Two qubits with ZZ coupling, and one mode with anisotropic coupling

With Pauli matrices X, Y, Z and an untruncated oscillator a, in units of a's quantum,
H = 0.5Z₁ + Z₂ − 0.25Z₁Z₂ + a†a + [(0.6X₁ + 0.3iY₁ + 0.3X₂ + 0.15iY₂)a† + h.c.].
Bound the ground energy E from below, by sums of squares and by constraints on the ground state's moments.

Bounds are rounded outwards (lower ones down, upper ones up). Gaps and percentages come from the printed numbers.

H is real and commutes with Z₁Z₂(−1)^(a†a). A Ritz state with up to 8 quanta gives E ≤ −2.13162282, which is S ≈ 0.382 below the uncoupled level at −1.750. Dropping the square A†A with A = 0.6X₁ + 0.3iY₁ + 0.3X₂ + 0.15iY₂ + a leaves −0.5625 + 0.86Z₁ + 1.09Z₂ − 0.36X₁X₂ − 0.09Y₁Y₂ − 0.25Z₁Z₂, so E ≥ −2.7812, a gap of 1.7 S.

Any other squares A†A may be dropped too, if what remains acts on the qubits alone. Letting A combine a, a† and qubit operators of the same symmetry gives −2.1749, closing 93% of that gap. Further terms in A, the best pair first, with the runners-up in brackets:
Z₁a and Z₁a†: −2.1335, 99.7% closed (in their place, the pair with Z₁Z₂a would reach about −2.1378 and that with X₁X₂a −2.1396).

Pruned and rounded, such a certificate is H = R + Σ Qᵢⱼvᵢ†vⱼ, with Q positive semidefinite and given by its lower triangle:
v = (X₁, iY₁, Z₁X₂, iZ₁Y₂, a, a†, Z₁a, Z₁a†),
Q = [0.455; −0.38, 0.429; −0.066, 0.093, 0.444; 0.093, −0.071, −0.417, 0.412; 0.102, −0.076, 0, 0.01, 0.025; 0.138, −0.114, 0, 0.01, 0.032, 0.044; 0.088, 0.22, 0.144, −0.014, 0.047, 0.036, 0.821; −0.174, 0.14, 0.156, −0.164, −0.036, −0.047, −0.032, 0.11].
Expanding reproduces H's terms with oscillators, here up to adjoints:
X₁a: 0.102 + 0.138 + 0.22 + 0.14 = 0.6
iY₁a: −0.088 − 0.174 + 0.076 − 0.114 = −0.3
X₂a: 0.144 + 0.156 = 0.3
iY₂a: 0.014 − 0.164 = −0.15
a†a: 0.025 + 0.044 + 0.821 + 0.11 = 1
iZ₁Y₂a: −0.01 + 0.01 = 0
a²: 0.032 − 0.032 = 0
Z₁a²: −0.036 + 0.036 = 0
Z₁a†a: 2·0.047 − 2·0.047 = 0
What remains is R = −1.894 − 0.166(Z₁ − Z₂) − 0.186(X₁X₂ + Y₁Y₂) − 0.25Z₁Z₂, whose lowest eigenvalue gives E ≥ −2.144. This short version closes 98% of the first gap.

Allowing every A that is linear in the oscillator is the same as minimizing ⟨H⟩ over moments of degree 2 with all ⟨A†A⟩ ≥ 0, and gives −2.13162376. An eigenstate also has ⟨[H, O]⟩ = 0.
A ground state has ⟨O†[H, O]⟩ ≥ 0 as well, since O cannot lower its energy. One case limits the fourth moment:
O = a²: ⟨1.2X₁a†²a + 0.6iY₁a†²a + 0.6X₂a†²a + 0.3iY₂a†²a + 2a†²a²⟩ ≤ 0.

In the table O runs over the products whose commutator fits the degree, and ⟨Oᵢ†[H, Oⱼ]⟩ is a positive matrix. A row keeps the bound from a subset of its constraints if that came out higher.
constraints | moments | lower bound | gap/S | time
degree 2: squares | 27 | −2.13162376 | 2.5e-6 | 10 ms
and [H, O] | 27 | −2.13162332 | 1.3e-6 | 20 ms
and O†[H, O] | 27 | −2.13162332 | 1.3e-6 | 40 ms
degree 4: squares alone | 65 | −2.13162376 | 2.5e-6 | 30 ms
and O†[H, O] for O = a² | 65 | −2.13162362 | 2.1e-6 | 40 ms
and [H, O] | 65 | −2.13162318 | 9.4e-7 | 40 ms
and O†[H, O] | 65 | −2.13162284* | 5.2e-8 | 0.1 s
*Proved, but the solver was too inaccurate to tell whether these constraints give more.
Squares of degree 4 alone gain nothing, as their quartic terms cannot cancel. The solver's residuals are bounded with the ground state's ‖aᵏψ‖ ≤ 1.35ᵏ, which follows from taking those powers for O. Maximizing ⟨H⟩ under the last row's constraints gives E ≤ −2.1316228 with no trial state.

With ⟨H⟩ held below the Ritz bound, the sixth row encloses these moments of the equal mixture of ground states:
moment | first row's optimum (uncertified) | proved
⟨Z₁⟩ | −0.776 | [−0.7756, −0.7755]
⟨Z₂⟩ | −0.947 | [−0.9466, −0.9465]
⟨Z₁Z₂⟩ | 0.748 | [0.7483, 0.7484]
⟨X₁a⟩ | −0.377 | [−0.3769, −0.3768]
⟨iY₁a⟩ | 0.266 | [0.2659, 0.2660]
⟨X₂a⟩ | −0.204 | [−0.2045, −0.2044]
⟨iY₂a⟩ | 0.134 | [0.1341, 0.1342]
⟨a²⟩ | 0.188 | [0.1875, 0.1876]
⟨a†a⟩ | 0.165 | [0.1645, 0.1646]